A moment hierarchy for spins 5/2 on a pentakis dodecahedron

All 32 sites have spin s = 5/2. H = Σ J Sᵢ·Sⱼ over 90 bonds:
J = 1 on the path 1–2–…–32, 1–4, 1–5, 1–16, 1–17, 2–4, 2–10, 2–15, 2–16, 3–7, 3–9, 3–10, 4–6, 4–7, 5–17, 5–18, 5–19, 6–19, 6–20, 7–9, 7–20, 8–12, 8–20, 8–22, 9–11, 9–12, 10–14, 10–15, 11–13, 11–14, 12–22, 12–23, 13–23, 13–31, 13–32, 14–29, 14–31, 15–29, 16–28, 16–29, 17–27, 17–28, 18–25, 18–27, 19–21, 19–25, 20–22, 21–24, 21–25, 22–24, 23–32, 24–26, 24–32, 25–27, 26–30, 26–32, 27–30, 28–30, 29–31, 30–32
It has 8.0×10²⁴ states and 120 site symmetries. Enclose its ground-state energy E₀.

Bounds are rounded outwards (lower ones down, upper ones up). Gaps and percentages come from the printed bounds.

Luttinger–Tisza. As a matrix, J + diag(μ) ⪰ 0 for μ = 2.77 on {1,3,6,8,11,15,18,21,23,26,28,31} and 2.43 on {2,4,5,7,9,10,12,13,14,16,17,19,20,22,24,25,27,29,30,32}. Then H + ½Σ μSᵢ² is a sum of squares, and E₀ ≥ −½Σ μ s(s+1) = −½(12×2.77×8.75 + 20×2.43×8.75) ≥ −358.05. With s² instead, unentangled states have ⟨H⟩ ≥ −255.75.

Or split H into solvable pieces and their symmetry images, and add up the minima. S(A) sums the spins on the sites A:
  0.25 S(1,2,4)² ≥ 0.25×(1/2)×(3/2) = 0.1875 [60 images]
Pairs in several pieces get their full J: 2×0.5 = 1 on 1–2, 2–4 (and pairs equivalent by symmetry). Subtract the squares' s(s+1) terms, 45×8.75 = 393.75. So E₀ ≥ 60×0.1875 − 393.75 = −382.5.

Matrix-product states of spin 0 keeping 10, 30, 100 and 300 multiplets (410 s) certify E₀ ≤ −247.63, −261.85, −270.72 and −276.62. From below, minimize ⟨H⟩ over moments that obey ⟨O†O⟩ ≥ 0 for O in a growing span of operators, and two commutator conditions that any ground state meets. Quadratics are Sᵢ·Sⱼ, Sᵢ×Sⱼ and the symmetric traceless tensors SᵢᵃSⱼᵇ (also with i = j). Gaps are relative to the best trial energy, −276.62:
  the identity and the 32 spins, which is Luttinger–Tisza with the best μ (12 moments, <0.1 s): E₀ ≥ −357.48, gap 29%
  + quadratics on the 90 bonds (178 moments, 0.3 s): E₀ ≥ −298.09, gap 7.8%
  + quadratics on 240 pairs within distance 2 (727 moments, 3 s): E₀ ≥ −294.93, gap 6.6%
  + quadratics on all 496 pairs (1221 moments, 17 s): E₀ ≥ −293.23, gap 6.0%
  + ⟨[H, Sᵢ·Sⱼ×Sₖ]⟩ = 0 (1221 moments, 12 s): E₀ ≥ −293.02, gap 5.9%
  + ⟨[O†, [H, O]]⟩ ≥ 0 (1221 moments, 40 s): E₀ ≥ −291.88, gap 5.5%
So −9.122 ≤ E₀/32 ≤ −8.644. Entanglement gains at least −255.75 + 276.62 = 20.87, and the enclosure's width, 15.26, is 73% of that.

The quadratics gain 64.25 in reaching −293.23. That bound falls to −302.79 (15% of the gain lost) without Sᵢ·Sⱼ, falls to −345.91 (82% of the gain lost) without Sᵢ×Sⱼ and falls to −293.33 (under 1% of the gain lost) without the tensors.

Uncertified mean ⟨Sᵢ·Sⱼ⟩ in the last relaxation (trial state in brackets), for 396 of the 496 pairs:
  distance 1: −3.88 (−4.05) on 60 pairs like 1–2, −1.98 (−1.13) on 30 pairs like 2–4
  distance 2: 5.15 (5.25) on 30 pairs like 1–3, −1.76 (−2.32) on 60 pairs like 1–7, 3.12 (3.07) on 60 pairs like 2–5
  distance 3: 5.20 (5.21) on 30 pairs like 1–8, −3.97 (−3.93) on 60 pairs like 1–9
  distance 4: −2.49 (−2.84) on 60 pairs like 1–12
  distance 5: 4.42 (4.67) on 6 pairs like 1–23
The pieces' gap of 38% arises as the trial state's unrounded correlations give 0.25 S(1,2,4)² ≈ 2.0 against 0.1875.

With ⟨H⟩ at most the trial energy, quadratics and commutators certify that in any ground state ⟨Sᵢ·Sⱼ⟩, averaged over the 30 pairs like 2–4, is in [−4.16, 0.93], which leaves its sign open. Likewise S(S+1) ≤ 160.3, so the total spin is at most 12.